Delsarte–Yudin and Cohn–Woo three-point bounds for 27 axes on ℝP³ with the Riesz repulsion 1/r⁵

N = 27 undirected axes in ℝ⁴ act as classical particles. Two at an angle θ have the distance r = sin θ. (As unit quaternions they are orientations of a rigid body, and θ is half the rotation angle.) The energy E sums 1/r⁵ over all 351 pairs, and E₀ is its minimum.

Bounds are rounded outwards (lower ones down, upper ones up). The percentages that pairs and triples leave or close come from the printed bounds, and shares of the slack are rounded so that they add up.

With t = cos²θ, a pair has f(t) = 1/(1 − t)^(5/2). The zonal polynomials of ℝP³ are P₁ = (4t − 1)/3, P₂ = (16t² − 12t + 1)/5, P₃ = (64t³ − 80t² + 24t − 1)/7, P₄ = (256t⁴ − 448t³ + 240t² − 40t + 1)/9, … By the addition theorem, each structure factor S_k = 1 + (2/27) Σ_pairs P_k(t) is a sum of squares. For h = Σ c_k P_k,
E = 364.5 c₀ − 13.5 h(1) + Σ_pairs (f − h) + 13.5 Σ_(k≥1) c_k S_k,
so E₀ ≥ 364.5 c₀ − 13.5 h(1) if h ≤ f and c₁, c₂, … ≥ 0.

Where should h touch f? The uniform moments are ⟨t^j⟩ = 1/4, 1/8, 5/64, 7/128, … If S₁ to S_m vanished, a particle's 26 partners would have Σ t^j = 27⟨t^j⟩ − 1 = 23/4, 19/8, 71/64, 61/128, … up to j = m. Rule m, the Gauss or Radau quadrature for these sums, puts w partners at each root t of a polynomial. As f's derivatives are nonnegative, its Hermite interpolant there is an h ≤ f. Each has c_k ≥ 0, and proves E₀ ≥ 13.5 Σ w f. The last column is the rule's own 1 + Σ w P_(m+1)(t), which no real configuration can make negative. All entries are calculated from the unrounded t and w.
m | polynomial | t (w) | f(t) | lower bound | S_(m+1)
1 | 104t − 23 | 0.221 (26) | 1.868 | 655 | −3.5
2 | t(46t − 19) | 0 (12.08), 0.413 (13.92) | 1.000, 3.789 | 875.0 | −1.2
3 | 272t² − 144t + 7 | 0.054 (15.69), 0.475 (10.31) | 1.149, 5.014 | 941.3 | 1.4
At m = 4, the rule has a root outside (0, 1). Rule 3 has S₅ = 2.9, S₆ = −1.2, S₇ = 1.6, S₈ = 1.2, S₉ = 1.4. Imposing S_k ≥ 0 up to k = 16 gives 946.7.

For an explicit h of degree 3, round the nodes to 0.05, 0.05, 0.5, 0.5 (doubled where h is tangent). Calculated unrounded and shown to 3 decimals, f's divided differences are
order 0: 1.137, 1.137, 5.657, 5.657
order 1: 2.992, 10.045, 28.284
order 2: 15.673, 40.533
order 3: 55.244
h = 1.137 + 2.992(t − 0.05) + 15.673(t − 0.05)² + 55.244(t − 0.05)²(t − 0.5)
= 0.957 + 4.325t − 17.473t² + 55.244t³
= 4.17 + 16.721 P₁ + 16.119 P₂ + 6.042 P₃.
Here f − h = (t − 0.05)²(t − 0.5)² f⁽⁴⁾(ξ)/24 ≥ 0, h(1) = 43.05 and E₀ ≥ 938.

Could real particles follow rule 3? Call its shells A, B. The polynomials ℓ_a = Σ ℓ_ak P_k that are 1 on shell a and 0 on the others are 0.5349 − 1.781 P₁, 0.4651 + 1.781 P₁. Sums of their products would be uniform averages, so a pair in shell c, at t, would carry 27 Σ ℓ_ak ℓ_bk P_k(t)/n_k − ℓ_a(1)δ_bc − ℓ_b(1)δ_ac triangles with the other sides a and b, where n_k = 1, 9 counts harmonics. The table uses the unrounded t and ℓ.
ab on c | Gram determinant (best signs) | count
AA on A | 0.863 | 7.733
AB on A | 0.491 | 6.956
BB on A | 0.217 | 3.355
AA on B | 0.491 | 10.584
AB on B | 0.217 | 5.105
BB on B | 0.229 | 4.206
The counts aren't all integers.

For three distinct particles x, y, z let u = x·y, v = x·z, p = y·z − uv and q = (1 − u²)(1 − v²). The zonal polynomials of the azimuths about x become Q₀ = 1, Q₁ = p, Q₂ = (3p² − q)/2, Q₃ = (5p³ − 3pq)/2, Q₄ = (35p⁴ − 30p²q + 3q²)/8, Q₅ = (63p⁵ − 70p³q + 15pq²)/8, … Averaged over triples, for i, j of the parity of k, M_k[i, j] = 25⟨u^i v^j Q_k⟩ + ⟨u^(i+j) (1 − u²)^k⟩ is positive semidefinite, by the same addition theorem, and the Gram determinant requires q ≥ p². A semidefinite program adds this up to total degree D, and interval arithmetic verifies its bound.
D | moments | nearest shells t (w) with w > 0.06, uncertified | lower bound | seconds
12 | 33 | 0 (5.3), 0.09 (10.9), 0.48 (9.7) | no gain | 0.6
16 | 63 | 0 (4.7), 0.08 (9.2), 0.16 (2.4), 0.47 (6.9), 0.51 (2.7) | 949.0 | 0.9
20 | 107 | 0 (4.4), 0.04 (5.3), 0.14 (6.8), 0.32 (0.6), 0.49 (8.9) | 953.0 | 8.6
24 | 168 | …, 0.03 (5.6), 0.12 (5.7), 0.2 (2.3), 0.44 (0.5), 0.49 (8.6) | 953.4 | 42

The best of 1000 numerical descents has, numerically, 12 kinds of site, with t from 0 to 0.600. Its verified energy gives 953.4 ≤ E₀ ≤ 966.1. Pairs alone leave 2.0% of the upper bound. Triples close 0% of that at D = 12, 11.9% at D = 16, 32.5% at D = 20 and 34.5% at D = 24, leaving 1.3%.

At D = 20 the gain over pairs (uncertified) falls to 91% without M₀, 50% without M₁, 59% without M₂, 31% without M₃, 62% without M₄ and 66% without M₅. It stays above 95% without q ≥ p². These tests don't cover the other constraints. At D = 24, S₁ to S₇ are 0.00012, 0.0024, 0.013, 1.7, 1.9, 0.38, 0.23 in the relaxed optimum and 0.0027, 0.011, 0.028, 1.7, 1.7, 0.43, 0.64 in the trial. On the trial, the certificate's slack comes from M₆ (26%), M₄ (16%), M₅ (15%), M₃ (14%), penalized triangles (10%), M₂ (10%) and smaller terms (9%). No pair's slack can exceed the gap, so interval bounds on it show that a ground state has every r ≥ 0.39.